Building a superpotential for the Lennard-Jones (12,6) potential, one function at a time

In the continuum in three dimensions, H = −∇² + V(r) (ħ = 1, mass ½), with V(r) = 1000(1/r¹² − 2/r⁶). Bound the lowest level E with ℓ = 3 and with ℓ = 6 by factorizing H. Errors are relative to the binding energy.

Bounds are rounded outwards (lower ones down, upper ones up). Errors come from the printed numbers, unless stated otherwise.

For ℓ = 3 and any φ(r), let A = d/dr − 4/r + φ. On reduced radial functions H = A†A + L, where L = V + φ′ + 8φ/r − φ², so E ≥ inf L (Barta), as A†A ≥ 0. If the solution of Au = 0 has a finite norm and energy, it gives the upper bound ⟨L⟩. Maximizing inf L is a convex problem. Of 31 candidate terms, each step adds the one that does best and can be rounded and proved in interval arithmetic, with near ties going to the shorter formula. A few of the others, picked by rank, are compared with it, using unrounded and uncertified optima. The tables give each step's bounds, L at a few radii, and the time to round and prove the lower bound. Errors are measured from the middle of the node count's interval.

1. Alone, r/(25 + r²) leaves an error of 21%. Using r/√(25 + r²) instead would make it about the same, and using r e^(−0.04r²) instead would make it about the same. With φ = 116r/(25 + r²), L = 1000/r¹² − 2000/r⁶ + 1044/(25 + r²) − 13688r²/(25 + r²)² ≥ −981, tightest at r ≈ 1.0.
2. Adding r e^(−4r²) removes 43% of the error. That gain would be 85% as large with 1/r⁶, 23% with 1/r and 16% with r/√(0.04 + r²). With φ = 308r/(25 + r²) − 628r e^(−4r²), L = 1000/r¹² − 2000/r⁶ + 2772/(25 + r²) − 95480r²/(25 + r²)² − 5652e^(−4r²) + 5024r²e^(−4r²) + 386848r²e^(−4r²)/(25 + r²) − 394384r²e^(−8r²) ≥ −907, tightest at r ≈ 0.99 and 5.1.
3. Adding e^(−2r) removes 96% of the error. That gain would be 99.9% as large with r e^(−2r), 99.5% with 1/r³ and 33% with 1/r⁶. With φ = 240r/(25 + r²) − 1721r e^(−4r²) + 169.4e^(−2r), φ′ = −240(5 + r)(r − 5)/(25 + r²)² + 1721(8r² − 1)e^(−4r²) − 338.8e^(−2r) and L ≥ −813.3, tightest at r ≈ 0.98 and 1.1.
4. Adding e^(−5r) removes 94% of the error. That gain would be 78% as large with 1/r³. With φ = −108r/(25 + r²) + 3092r e^(−4r²) + 806.1e^(−2r) − 23913.3e^(−5r), φ′ = 108(5 + r)(r − 5)/(25 + r²)² + 3092(1 − 8r²)e^(−4r²) − 1612.2e^(−2r) + 119566.5e^(−5r) and L ≥ −809.48, tightest at r ≈ 0.88 and 0.99.
5. Adding 1/r⁵ removes 85% of the error. That gain would be 95% as large with 1/r⁶. With φ = 292r/(25 + r²) + 970r e^(−4r²) + 390.648e^(−2r) − 5820e^(−5r) − 42.2006/r⁵, φ′ = −292(5 + r)(r − 5)/(25 + r²)² + 970(1 − 8r²)e^(−4r²) − 781.296e^(−2r) + 29100e^(−5r) + 211.003/r⁶ and L ≥ −809.263, tightest at r ≈ 0.92, 1.0 and 1.1.

A validated node count gives −809.226102 < E < −809.226101.
step | lower | error | upper | error | L(0.9) | L(0.97) | L(1) | L(1.1) | time
1 | −981 | 21% | ∞ | – | −199 | −939 | −980 | −795 | 20 ms
2 | −907 | 12% | ∞ | – | −308 | −882 | −906 | −758 | 60 ms
3 | −813.3 | 0.50% | ∞ | – | −706.5 | −813.2 | −812.0 | −813.0 | 0.1 s
4 | −809.48 | 0.031% | u ∉ L² | – | −809.13 | −809.39 | −809.45 | −809.44 | 0.2 s
5 | −809.263 | 0.0046% | −809.22597 | 0.000016% | −809.132 | −809.243 | −809.259 | −809.261 | 0.2 s

Refitting without one term multiplies the final unrounded error by 5.0 (r/(25 + r²)), 31 (r e^(−4r²)), 130 (e^(−2r)), 48 (e^(−5r)) and 6.6 (1/r⁵). At step 5 the dual optimum (uncertified), the lowest-energy distribution that these terms can't rule out, puts probabilities 0.0658, 0.6007 and 0.3335 at r ≈ 0.9194, 1.002 and 1.103. Its ⟨r⟩ ≈ 1.03 and ⟨V⟩ ≈ −906 compare with the true 1.03 and −905.

For ℓ = 6, L = V + φ′ + 14φ/r − φ².

1. Alone, r/(25 + r²) leaves an error of 21%. Using r e^(−0.04r²) instead would make it about the same, and using r/√(4 + r²) instead would make it about the same. With φ = 192r/(25 + r²), L = 1000/r¹² − 2000/r⁶ + 2880/(25 + r²) − 37248r²/(25 + r²)² ≥ −945, tightest at r ≈ 1.0. Here u = r⁷ (25 + r²)⁻⁹⁶.
2. Adding r e^(−4r²) removes 31% of the error. That gain would be 84% as large with 1/r⁶. With φ = 312r/(25 + r²) − 492r e^(−4r²), L = 1000/r¹² − 2000/r⁶ + 4680/(25 + r²) − 97968r²/(25 + r²)² − 7380e^(−4r²) + 3936r²e^(−4r²) + 307008r²e^(−4r²)/(25 + r²) − 242064r²e^(−8r²) ≥ −894, tightest at r ≈ 1.0 and 5.2. Here u = r⁷ (25 + r²)⁻¹⁵⁶ exp(−61.5e^(−4r²)).
3. Adding e^(−2r) removes 96% of the error. That gain would be 99.9% as large with r e^(−2r). With φ = 229r/(25 + r²) − 1778r e^(−4r²) + 200.7e^(−2r), φ′ = −229(5 + r)(r − 5)/(25 + r²)² + 1778(8r² − 1)e^(−4r²) − 401.4e^(−2r) and L ≥ −785, tightest at r ≈ 0.97 and 1.1.

A validated node count gives −780.740 < E < −780.739.
step | lower | error | upper | error | L(0.9) | L(0.97) | L(1) | L(1.1) | time
1 | −945 | 21% | 77907 | 10100% | −156 | −901 | −944 | −766 | 20 ms
2 | −894 | 15% | −710 | 9.1% | −248 | −866 | −893 | −731 | 60 ms
3 | −785 | 0.55% | −780.51 | 0.029% | −696.3 | −784.5 | −782.2 | −784.8 | 0.1 s

These factorizations alone put the excitation energy between 24.2 and 28.8.